SiH₃ torsion in 2-silylpyridine: the A–E splitting

The SiH₃ group of 2-silylpyridine (SMILES [SiH3]c1ccccn1) turns about its Si–C bond. In cm⁻¹, on 2π-periodic functions,

H = −3.03 d²/dφ² + V, V = 355(1 − cos 3φ)/2 + 6(1 − cos 6φ)/2.

V was fitted to MP2/def2-TZVP energies along a relaxed scan, and F = 3.03 comes from the reduced moment of inertia; the rounded numbers define H.

H mixes the waves exp(imφ) only within a class of m modulo 3. Let E_A and E_E be the lowest levels for m ≡ 0 and m ≡ 1, and bound δ = E_E − E_A. All claims are about this model, not about experiment.

Bounds, including derived ones, are rounded outwards (lower ones down, upper ones up). Widths, ratios and the difference of two Ritz values come from the printed numbers.

With c = cos 3φ, V = 183.5 − 177.5c − 6c² ≥ 0. The positive function exp(bc) has local energy Hψ/ψ = V + 27.27(bc − b²(1 − c²)). At b = 1.73 that is 101.8836 − 130.3229c + 75.61638c², least at c = 0.862, so by Barta's inequality both levels are at least 45.73.

In plane waves the diagonal is 3.03m² + 180.5, and m is coupled to m ± 3 by −88.75 and to m ± 6 by −1.5. For E_E keep the 5 waves m = −5, −2, 1, 4, 7, whose diagonal entries are 256.25, 192.62, 183.53, 228.98, 328.97. The lowest eigenvector of this block is about (0.254, 0.575, 0.656, 0.397, 0.130), and gives E_E ≤ 51.15.

Since V ≥ 0 and E_E ≤ 51.2, on the omitted waves H − E_E is at least the diagonal matrix 3.03m² − 51.2, which is 142.72 at m = −8, 251.8 at m = 10, 315.43 at m = −11 and 460.87 at m = 13, and larger beyond. Eliminating them (a Schur complement) therefore takes at most Σₘ H_am H_mb/(3.03m² − 51.2) from the block, as a matrix in a and b. The corners lose 88.75²/142.72 + 1.5²/315.43 = 55.196 at m = −5 and 88.75²/251.8 + 1.5²/460.87 = 31.286 at m = 7; the off-diagonal entries beside them lose 0.933 and 0.529, and the diagonal loses 0.0158 at m = −2 and 0.00894 at m = 4. With 45.36 subtracted from its diagonal, the lowered block has the positive pivots 155.7, 95.59, 54.14, 33.45, 0.51. So E_E ≥ 45.36.

Keeping more waves of least |m| in each class gives:

waves | E_A | E_E | δ | width/final δ | time
1 | ≤ 180.5 | ≤ 183.6 | no bound | – | 2 ms
3 | [−55, 68] | [−1039, 70] | [−1107, 125] | 3000000 | 10 ms
5 | [46.95, 50.55] | [45.36, 51.15] | [−5.2, 4.2] | 23000 | 20 ms
7 | [48.71, 48.84] | [48.67, 48.90] | [−0.17, 0.19] | 870 | 40 ms
9 | [48.7559, 48.7583] | [48.7556, 48.7606] | [−0.0027, 0.0047] | 18 | 50 ms
11 | [48.756415, 48.756441] | [48.756821, 48.756883] | [0.000380, 0.000468] | 0.21 | 70 ms
13 | [48.75641923, 48.75641940] | [48.75683170, 48.75683218] | [0.00041230, 0.00041295] | 0.0016 | 90 ms
15 | [48.7564192498, 48.7564192506] | [48.7568317689, 48.7568317713] | [0.0004125183, 0.0004125215] | 7.8×10⁻⁶ | 100 ms

With 1 wave the omitted floor, 27.27 at |m| = 3, is not above the rounded upper bound 180.5, so E_A has no Schur bound. Barta's bound misses E_A by 3.0, or 7300 times δ, and the Schur bound overtakes it with 5 waves. The two levels' brackets separate with 11 waves. The difference of two Ritz values is no bound: with 9 waves it is 0.0023. For 2-silylpyridine the splitting is 12.366 to 12.368 MHz, 0.000136 of the free rotor's value 3.03 cm⁻¹.

Changing one thing at a time:

change | waves | E_A | δ | lower end/0.0004125183
SiD₃ (F = 1.61) | 19 | [35.958, 35.959] | [1.583×10⁻⁶, 1.584×10⁻⁶] | 0.00384
SiT₃ (F = 1.14) | 23 | [30.405, 30.406] | [3.374×10⁻⁸, 3.375×10⁻⁸] | 8.18×10⁻⁵
cos 6φ term dropped | 15 | [47.424, 47.425] | [0.000452392, 0.000452394] | 1.10
coefficient 355 lowered to 300 | 15 | [44.866, 44.867] | [0.001155, 0.001156] | 2.80
coefficient 355 raised to 410 | 15 | [52.362, 52.363] | [0.0001576, 0.0001577] | 0.382

Without the term in cos 6φ H is Mathieu's operator with q = 355/27.27 ≈ 13.0180. The deep-well formula 163.62·√(2/π)·q^(3/4)·exp(−4√q) gives 0.0004829, which is 1.07 times the certified 0.000452392.

Gaps and ratios use the printed bounds unless stated. Intermediate decimals and uncertified values are each rounded from full precision. The final splitting is the row with 15 waves.